Grand potential of free fermions on the stacked honeycomb lattice with two types of bond at T = 1

The infinite stacked honeycomb lattice has sites A and B in each cell (r₁,r₂,r₃). With a bare letter meaning cell 0, the bonds of type 1 are the translates of A–A(0,0,1), A–B, A–B(−1,0,0) and A–B(0,−1,0); those of type 2 are the translates of B–B(0,0,1). Spinless fermions hop with the one-particle matrix h, whose elements are −1 on type 1 and −2 on type 2, at zero chemical potential. With Boltzmann's constant 1, bound W = −T ln 2 − Ω, where Ω is the grand potential per site.

Bounds are rounded outwards (lower ones down, upper ones up), and the gaps between them come from the printed numbers.

Over h's eigenvalues ε, Ω = ⟨ε⟩/2 − T⟨ln 2cosh(ε/2T)⟩. So W is the mean of g(x) = ln cosh((1/2)√x) over the spectrum of x = h². As a sum of T ln(1 + x/ν²) over Matsubara frequencies ν, g has derivatives of alternating sign. The absolute entries of h map the site weights (2, 3) to (13, 18), at most 13/2 times as much, so x ≤ 169/4.

Summing the squares in a row of hᵏ gives the diagonal of h²ᵏ.
At A, h²: 5×1² = 5; h⁴: 5² + 6×3² + 8×1² = 87; h⁶: 3×19² + 2×15² + 6×7² + 12×4² + 3×2² + 8×1² = 2039; h⁸: 87² + 6×75² + 2×37² + 6×30² + 6×15² + 6×12² + 12×11² + 12×6² + 6×2² + 8×1² = 53587.
At B, h²: 2×2² + 3×1² = 11; h⁴: 11² + 2×4² + 6×3² + 6×1² = 213; h⁶: 2×39² + 3×19² + 2×8² + 6×7² + 12×5² + 3×2² + 6×1² = 4865; h⁸: 213² + 2×115² + 6×75² + 6×42² + 12×17² + 2×16² + 6×15² + 6×12² + 12×6² + 6×2² + 6×1² = 122809.

For k = 0, 1, …, the moments mₖ = ⟨xᵏ⟩ begin 1, 8, 150, 3452, 88198, 2419668, 69962910, 2105167044. The means of (169/4 − x)xᵏ begin 137/4, 188, 5771/2, 57649, 2613395/2, 32268063.

A Gauss, Radau or Lobatto rule replaces the spectrum by a few weighted nodes with the same moments up to order K, fixing none, one or both ends of x's range as nodes. The others are the roots of a polynomial that is orthogonal under the weight which vanishes at those ends. The rule integrates a Hermite interpolant of g, whose remainder has one sign, so rules with a node at 0 give lower bounds and the others upper bounds.
K = 1: Lobatto gives (137/169) g(0) + (32/169) g(169/4), so W ≥ 0.484.
   Gauss gives g(8), so W ≤ 0.779.
K = 2: Radau gives (43/75) g(0) + (32/75) g(75/4), so W ≥ 0.633.
   Radau gives 0.9317 g(752/137) + 0.06830 g(169/4) ≈ 0.531 + 0.175, so W ≤ 0.706.
K = 3: Lobatto gives 0.52074 g(0) + 0.45532 g(5771/376) + 0.023942 g(169/4) ≈ 0 + 0.585 + 0.061, so W ≥ 0.646.
   Gauss, from the roots of 43x² − 1126x + 2558, gives 0.7407 g(2.513) + 0.2593 g(23.67) ≈ 0.212 + 0.453, so W ≤ 0.665.
K = 4: Radau, from the roots of 1279x² − 46946x + 328349, gives 0.44048 g(0) + 0.40651 g(9.4030) + 0.15301 g(27.302) ≈ 0 + 0.3600 + 0.2945, so W ≥ 0.6545.
   Radau, from the roots of 507875x² − 11456034x + 20095214, gives 0.68717 g(1.917) + 0.30237 g(20.64) + 0.010455 g(169/4) ≈ 0.1530 + 0.4805 + 0.0267, so W ≤ 0.6602.
K = 5: Lobatto, from the roots of x² − 31.575x + 177.98, gives 0.40497 g(0) + 0.38569 g(7.346) + 0.20409 g(24.23) + 0.0052534 g(169/4) ≈ 0 + 0.2802 + 0.3623 + 0.0134, so W ≥ 0.6559.
   Gauss, from the roots of 144631x³ − 6782496x² + 75722625x − 87672812, gives 0.61379 g(1.3064) + 0.30076 g(15.339) + 0.085447 g(30.250) ≈ 0.09521 + 0.38642 + 0.17610, so W ≤ 0.6578.

Gaps are relative to the last row's midpoint, W ≈ 0.657, and some odd K are skipped.
K | W ≥ | W ≤ | gap/W
6 | 0.65679 | 0.65737 | 0.088%
7 | 0.65692 | 0.65712 | 0.030%
8 | 0.657012 | 0.657077 | 0.0099%
10 | 0.6570364 | 0.6570440 | 0.0012%
12 | 0.65703910 | 0.65704001 | 0.00014%
13 | 0.65703930 | 0.65703962 | 4.9×10⁻⁵%
These rules and 14 exact moments took 0.2 s. The high-temperature series begins 1 − 25/32 + 863/720 − 749683/322560 ≈ −0.9068, with growing terms from the second on. Over a range of T, K = 8 gives:
T | W ≥ | W ≤
4 | 0.238838 | 0.238839
2 | 0.427977 | 0.427978
1 | 0.657012 | 0.657077
1/2 | 0.8477 | 0.8509
1/4 | 0.966 | 0.987

The derivatives of ½√x tanh(√x/2T) and of √x alternate too. At K = 13, the first gives the energy −0.9760284 ≤ ⟨H − μN⟩ ≤ −0.9760243 per site, hence for the entropy s = (⟨H − μN⟩ − Ω)/T, 0.3741580 ≤ s ≤ 0.3741626. The second gives −1.144 ≤ Ω ≤ −1.112 at T = 0.